A moment hierarchy for spins 5/2 on a polyhedron of 10 triangles and 3 quadrilaterals

All 10 sites have spin s = 5/2. H = Σ J Sᵢ·Sⱼ over 21 bonds:
J = 1 on the path 1–2–…–10, 1–6, 1–7, 2–6, 2–7, 3–9, 4–6, 4–8, 5–8, 6–8, 7–9, 7–10, 8–10
It has 6.0×10⁷ states and 6 site symmetries. Enclose its ground-state energy E₀.

Bounds, including those in the coupled state's steps, are rounded outwards (lower ones down, upper ones up). Gaps and percentages come from the printed bounds.

Luttinger–Tisza. As a matrix, J + diag(μ) ⪰ 0 for μ = 1 on {1,5,10}, 2 on {2,4,6,7,8,9} and 3 on {3}. Then H + ½Σ μSᵢ² is a sum of squares, and E₀ ≥ −½Σ μ s(s+1) = −½(3×1×8.75 + 6×2×8.75 + 3×8.75) ≥ −78.750. With s² instead, unentangled states have ⟨H⟩ ≥ −56.250.

Or split H into solvable pieces and their symmetry images, and add up the minima. S(A) sums the spins on the sites A:
  0.5 S(1,2,6,7)² ≥ 0; likewise S(4,5,6,8)² and S(7,8,9,10)²
  S₃·S(2,4,9) ≥ −(5/2)×(15/2 + 1) = −21.25
Subtract the squares' s(s+1) terms, 6×8.75 = 52.5. So E₀ ≥ −21.25 − 52.5 = −73.75. Luttinger–Tisza's optimum would make S₃·S(2,4,9) ≈ −26.2, below its minimum.

From above, couple spins of sizes a and b to c (a ⊗ b → c), step by step. In a coupled state Sᵢ acts as gᵢS(A) (projection theorem), with g = 1 at first. Joining A to B adds the energy K times the product S(A)·S(B), where K = Σ J gᵢgⱼ over the bonds between them:
  Align S(2,6,10) to 15/2: g = 1/3, inner bonds 1×6.25 = 6.25.
  Align S(3,5,8) to 15/2: g = 1/3, inner bonds 1×6.25 = 6.25.
  S(3,5,8) with S₄, 15/2 ⊗ 5/2 → 5: product (30 − 63.75 − 8.75)/2 = −21.25, K = 3×1×(1/3) = 1, energy −21.25; g scales by (63.75 − 21.25)/30 = 17/12 and −5/12.
  S₁ with S(2,6,10), 5/2 ⊗ 15/2 → 5: product (30 − 8.75 − 63.75)/2 = −21.25, K = 2×1×(1/3) = 2/3, energy −85/6; g scales by (8.75 − 21.25)/30 = −5/12 and 17/12.
  S(1,2,6,10) with S₉, 5 ⊗ 5/2 → 15/2: product (63.75 − 30 − 8.75)/2 = 12.5, K = 1×(17/36) = 17/36, energy 425/72; g scales by (30 + 12.5)/63.75 = 2/3 and 1/3.
  S(1,2,6,9,10) with S(3,4,5,8), 15/2 ⊗ 5 → 5/2: product (8.75 − 63.75 − 30)/2 = −42.5, K = 4×1×(17/54)×(17/36) + 1×(−5/12)×(17/54) + 2×1×(1/3)×(17/36) = 1513/1944, energy < −33.077; g scales by (63.75 − 42.5)/8.75 = 17/7 and −10/7.
  S(1…6,8,9,10) with S₇, 5/2 ⊗ 5/2 → 0: product (0 − 8.75 − 8.75)/2 = −8.75, K = 2×1×(−85/126) + 3×1×(289/378) + 1×(17/21) = 221/126, energy −1105/72.
So E₀ ≤ 2×6.25 − 21.25 − 85/6 + 425/72 − 33.077 − 1105/72 < −65.438, with S = 0.

Matrix-product states of spin 0 keeping 10, 30, 100 and 300 multiplets (3 s) certify E₀ ≤ −67.210, −67.372, −67.386 and −67.386. From below, minimize ⟨H⟩ over moments that obey ⟨O†O⟩ ≥ 0 for O in a growing span of operators, and two commutator conditions that any ground state meets. Quadratics are Sᵢ·Sⱼ, Sᵢ×Sⱼ and the symmetric traceless tensors SᵢᵃSⱼᵇ (also with i = j). Gaps are relative to the best trial energy, −67.386:
  the identity and the 10 spins, which is Luttinger–Tisza with the best μ (12 moments, <0.1 s): E₀ ≥ −78.750, gap 17%
  + quadratics on the 21 bonds (131 moments, <0.1 s): E₀ ≥ −69.423, gap 3.0%
  + quadratics on all 45 pairs (216 moments, 0.1 s): E₀ ≥ −68.370, gap 1.5%
  + ⟨[H, Sᵢ·Sⱼ×Sₖ]⟩ = 0 (216 moments, <0.1 s): E₀ ≥ −68.294, gap 1.3%
  + ⟨[O†, [H, O]]⟩ ≥ 0 (216 moments, 0.5 s): E₀ ≥ −68.171, gap 1.2%
  + Sᵢ(Sⱼ·Sₖ) and Sᵢ·Sⱼ×Sₖ on connected sites (1653 moments, 3 s): E₀ ≥ −67.655, gap 0.40%
So −6.7655 ≤ E₀/10 ≤ −6.7386. Entanglement gains at least −56.25 + 67.386 = 11.136, and the enclosure's width, 0.269, is 2.4% of that.

The quadratics gain 10.38 in reaching −68.370. That bound falls to −69.922 (15% of the gain lost) without Sᵢ·Sⱼ, falls to −77.054 (84% of the gain lost) without Sᵢ×Sⱼ and falls to −68.378 (under 1% of the gain lost) without the tensors.

Uncertified mean ⟨Sᵢ·Sⱼ⟩ in the last relaxation (trial state in brackets), for 30 of the 45 pairs:
  distance 1: −0.30 (−2.82) on 3 pairs like 1–2, −4.18 (−2.75) on 6 pairs like 1–6, −6.93 (−6.88) on 3 pairs like 2–3, −3.85 (−2.55) on 6 pairs like 2–6, 0.73 (−2.15) on 3 pairs like 6–7
  distance 2: −0.08 (1.84) on 3 pairs like 1–3, 0.11 (−1.88) on 6 pairs like 1–4
The pieces' gap of 9.4% arises as the trial state's unrounded correlations give 0.5 S(1,2,6,7)² ≈ 1.9 against 0 and S₃·S(2,4,9) ≈ −20.63 against −21.25.

With ⟨H⟩ at most the trial energy, quadratics and commutators certify that in any ground state ⟨Sᵢ·Sⱼ⟩, averaged over the 3 pairs like 6–7, is in [−3.36, 5.17], which leaves its sign open. Likewise S(S+1) ≤ 32, so the total spin is at most 5.